The spin of six strongly repelling electrons on an eight-dot piece of the triangular lattice

The dots, with one orbital each, lie on a triangular grid:

 1   2   3   4
   5   6   7
     8

The 13 nearest-neighbour bonds are 1–2–3–4, 5–6–7, 1–5, 2–5, 2–6, 3–6, 3–7, 4–7, 5–8 and 6–8. The Hamiltonian is H = −t Σ hᵢⱼ + U Σ nᵢ↑nᵢ↓, where hᵢⱼ = Σσ (c†ᵢσ cⱼσ + h.c.) hops along a bond. Here t = 1, so energies are in units of t.

This finite Hubbard model holds six electrons, and E(S) is its lowest energy with total spin S. Which spin does the ground state have at large U, and from which U on can that be proved?

Each U that suffices for the proof is rounded up, as are bounds marked ≤. Ratios come from the printed numbers.

The one-electron levels are −3.56911, −1.84088, −0.65055, 0.18946, 0.78552, 1.36737, 1.77438 and 1.94380. The fully polarized state fills the lowest six, for an energy of −3.7182 at any U. Let T be the hopping, P project on states with no doubly occupied dot, and Q = 1 − P. At U = ∞ only PTP is left.

S | multiplets in P | in Q | lowest of T | lowest of PTP
0 | 140 | 1036 | −12.1211 | −5.11159
1 | 252 | 1260 | −11.2811 | −5.09598
2 | 140 | 280 | −8.6547 | −4.68903
3 | 28 | 0 | −3.7182 | −3.71818

The singlet wins at U = ∞, and since that state feels no repulsion, its energy E* ≈ −5.11159 is an upper bound at every U. For another spin, let γ be the height of PTP above E*, and κ the depth of T below E*, so that Q(H − E*)Q ≥ U − κ. With B = QTP, the Schur complement shows that this spin lies above E* once U > κ + ‖B(PTP − E*)⁻¹B†‖, and more crudely once U > κ + ‖B‖²/γ. For S = 1 the crude value is about 6.1695 + 24.935/0.01561. Keeping all of QHQ gives the exact U at which the spin passes E*. Each value is rounded up and verified (2.3 s in all), and covers every larger U. S = 3 has no states in Q, and stays above E*.

S | κ | γ | ‖B‖² | U that suffices: crude | with the resolvent | with all of QHQ
1 | 6.1695 | 0.01561 | 24.935 | 1604 | 1524 | 1517
2 | 3.5431 | 0.42256 | 16.966 | 43.7 | 41.2 | 35.5

So the ground state is a singlet for every U ≥ 1517. The crude test asks for 1.06 times that, and the resolvent for 1.00 times. The singlet's own energy is lower at finite U, and an upper bound found at one U holds for all smaller U. Using it in place of E* extends the proof a step at a time.

from U | E(0) ≤ | first other spin to reach it | proved down to U
1517 | −5.1281 | 1 | 737
737 | −5.1457 | 1 | 475
475 | −5.1644 | 1 | 345
345 | −5.1843 | 1 | 267
267 | −5.2055 | 1 | 215
215 | −5.2281 | 1 | 178
178 | −5.2521 | 1 | 151
151 | −5.2770 | 1 | 130

Together these prove S = 0 for all U ≥ 130, where we stop. Uncertified values of E(S) − E*, for the spins that depend on U, are:

U | S = 0 | S = 1 | S = 2
10 | −2.105 | −1.925 | −0.863
20 | −1.165 | −1.066 | −0.295
50 | −0.490 | −0.443 | 0.118
100 | −0.249 | −0.218 | 0.268
200 | −0.125 | −0.102 | 0.345
500 | −0.050 | −0.032 | 0.391
1000 | −0.025 | −0.008 | 0.407

Other electron numbers N < 8 go the same way.

N | E* | other S | κ | γ | ‖B‖² | U with the resolvent | with all of QHQ
2 | −5.9730 (S = 0) | 1 | −0.5630 | 0.5630 | 0.00 | 0 | 0
3 | −6.9707 (S = 1/2) | 3/2 | −0.9102 | 0.9102 | 0.00 | 0 | 0
4 | −7.1008 (S = 0) | 1 | 2.5289 | 0.1990 | 17.27 | 71.8 | 65.7
4 | the same | 2 | −1.2297 | 1.2297 | 0.00 | 0 | 0
5 | −6.5604 (S = 1/2) | 3/2 | 2.8798 | 0.5309 | 17.28 | 32.2 | 26.5
5 | the same | 5/2 | −1.4748 | 1.4748 | 0.00 | 0 | 0
7 | −2.9865 (S = 1/2) | 3/2 | 7.5091 | 0.0433 | 23.60 | 534 | 525
7 | the same | 5/2 | 4.3008 | 0.2453 | 15.89 | 67.9 | 62.4
7 | the same | 7/2 | −1.0427 | 1.0427 | 0.00 | 0 | 0